Freezing one spin at a time: a lower bound for a 14-site piece of the square lattice in the Hubbard model

The sites, with one orbital each, lie on a square grid:

 1   2   3
     4   5   6   7   8
         9  10  11  12
        13  14

The 18 nearest-neighbour bonds are 1–2–3, 4–5–6–7–8, 9–10–11–12, 13–14, 2–4, 3–5, 5–9, 6–10, 7–11, 8–12, 9–13 and 10–14. The Hamiltonian is H = −t Σ hᵢⱼ + U Σ nᵢ↑nᵢ↓, where hᵢⱼ = Σσ (c†ᵢσ cⱼσ + h.c.) hops along a bond. Here t = 1 and U = 2, so energies are in units of t.

We bound E₀, the lowest energy of this finite lattice model with 12 electrons, from below using only 14×14 matrices.

Bounds are rounded outwards (lower ones down, upper ones up), unless marked “about”. Gaps and percentages come from the printed numbers.

The one-electron levels are ±2.890, ±2.169, ±1.804, ±1.064, ±0.668, ±0.329 and 0 (twice), so 12 free electrons close a shell below a gap of 0.329. Minimizing the one-body part and the interaction separately gives about −17.85. From above, the best determinant found, with Sᶻ = 1, gives −12.746 and a matrix-product state of bond dimension 200 gives E₀ ≤ −13.455, a correlation energy of 0.709.

Every multiplet has a state with six electrons of each spin. Write H = H↑ + H↓, where H↑ has the up spins' one-body terms and half of the interaction. The down electrons don't move in H↑ (a Falicov–Kimball model), so its minimum is found by freezing them on six sites, raising those by 1, and filling the lowest six levels. H↓ has the same minimum. There are 3,003 patterns, in 2,211 symmetry classes, and all were bounded in interval arithmetic in 0.1 s. These are the lowest eight and the highest two. A bond is cut if just one of its ends holds a frozen electron.

frozen on | equivalent patterns | bonds cut | moving electrons there | energy ≥
{1, 3, 4, 9, 11, 14} | 1 | 13 | 1.22 | −7.3492
{1, 3, 4, 8, 9, 14} | 1 | 12 | 1.21 | −7.3460
{1, 3, 4, 6, 9, 14} | 1 | 13 | 1.24 | −7.3349
{1, 3, 4, 8, 11, 14} | 1 | 12 | 1.19 | −7.3252
{1, 3, 4, 8, 9, 11} | 1 | 13 | 1.22 | −7.3083
{1, 3, 4, 6, 11, 14} | 1 | 13 | 1.23 | −7.2931
{3, 4, 8, 9, 11, 14} | 1 | 14 | 1.26 | −7.2905
{1, 3, 4, 9, 10, 14} | 1 | 10 | 1.30 | −7.2865
{2, 5, 6, 8, 12, 13} | 1 | 12 | not unique | −6.3511
{2, 5, 6, 8, 10, 12} | 1 | 12 | not unique | −6.3111

With {1, 3, 4, 9, 11, 14} frozen, the filled levels are −2.620, −1.822, −1.463, −0.863, −0.443 and −0.137, and the next is 0.711. Before rounding, the filled levels add up to the table's first energy, so E₀ ≥ 2×(−7.3492) = −14.6984. That closes 72% of the distance from −17.85 to the upper bound and leaves 175% of the correlation energy.

Nothing yet makes the frozen and the moving electrons share one density, as the two spins do at Sᶻ = 0 in any multiplet. Adding Σ wᵢ(nᵢ↑ − nᵢ↓) to H↑ and subtracting it from H↓ leaves H unchanged, and keeps the halves mirror images. A moving electron now pays wᵢ and a frozen one −wᵢ. The table gives mean densities per spin and site for the pattern above, each rounded on its own, and tuned values of w, with w₁ = 0.

equivalent sites | frozen | moving | trial state | w
1 | 1 | 0.18 | 0.40 | 0
2 | 0 | 0.66 | 0.46 | 0.14
3, 4 | 1 | 0.16 | 0.46 | −0.03
5 | 0 | 0.65 | 0.46 | 0.14
6 | 0 | 0.46 | 0.45 | 0.12
7 | 0 | 0.61 | 0.41 | 0.07
8 | 0 | 0.45 | 0.43 | 0.08
9 | 1 | 0.24 | 0.38 | 0.02
10 | 0 | 0.63 | 0.43 | 0.09
11 | 1 | 0.26 | 0.41 | 0.03
12 | 0 | 0.63 | 0.44 | 0.08
13 | 0 | 0.69 | 0.42 | 0.08
14 | 1 | 0.22 | 0.38 | 0.02

lowest patterns now | bonds cut | filled levels' sum ≥ | Σw over the pattern | energy ≥
{2, 3, 5, 7, 12, 14} | 12 | −6.5875 | 0.42 | −7.0075
{1, 3, 4, 5, 7, 12} | 10 | −6.7741 | 0.23 | −7.0041
{1, 3, 4, 7, 12, 13} | 12 | −6.8337 | 0.17 | −7.0037
{2, 3, 5, 9, 12, 14} | 10 | −6.6319 | 0.37 | −7.0019
{2, 3, 4, 6, 9, 14} | 11 | −6.7614 | 0.24 | −7.0014
{2, 3, 5, 6, 9, 14} | 9 | −6.5911 | 0.41 | −7.0011

So E₀ ≥ 2×(−7.0075) = −14.0150, and the gap shrinks by 55%, to 79% of the correlation energy. For other U and electron numbers N the same steps give:

U | N | a lowest pattern at w = 0 | bonds cut | E₀ ≥ | with tuned w | E₀ ≤ (determinant)
−4 | 12 | {2, 5, 7, 10, 12, 13} | 18 | −34.451 | −33.875 | −31.689
0.5 | 12 | {1, 3, 4, 9, 11, 14} | 13 | −16.908 | −16.609 | −16.491
4 | 12 | {1, 3, 4, 8, 9, 14} | 12 | −12.750 | −11.946 | −9.382
8 | 12 | {1, 3, 4, 8, 12, 14} | 9 | −10.587 | −9.846 | −6.469
16 | 12 | {1, 8, 9, 12, 13, 14} | 6 | −9.350 | −8.637 | −5.309
2 | 6 | {1, 6, 14} | 6 | −13.125 | −12.746 | −12.361
2 | 8 | {1, 3, 8, 12} | 5 | −14.571 | −14.175 | −13.472
2 | 10 | {1, 3, 4, 7, 14} | 10 | −15.127 | −14.473 | −13.495
2 | 14 | {2, 3, 4, 7, 10, 12, 13} | 14 | −12.960 | −12.960 | −11.618
2 | 16 | {2, 5, 6, 7, 8, 10, 12, 13} | 13 | −10.699 | −10.015 | −8.746
2 | 18 | {2, 5, 6, 8, 9, 10, 11, 12, 13} | 10 | −7.127 | −6.473 | −5.495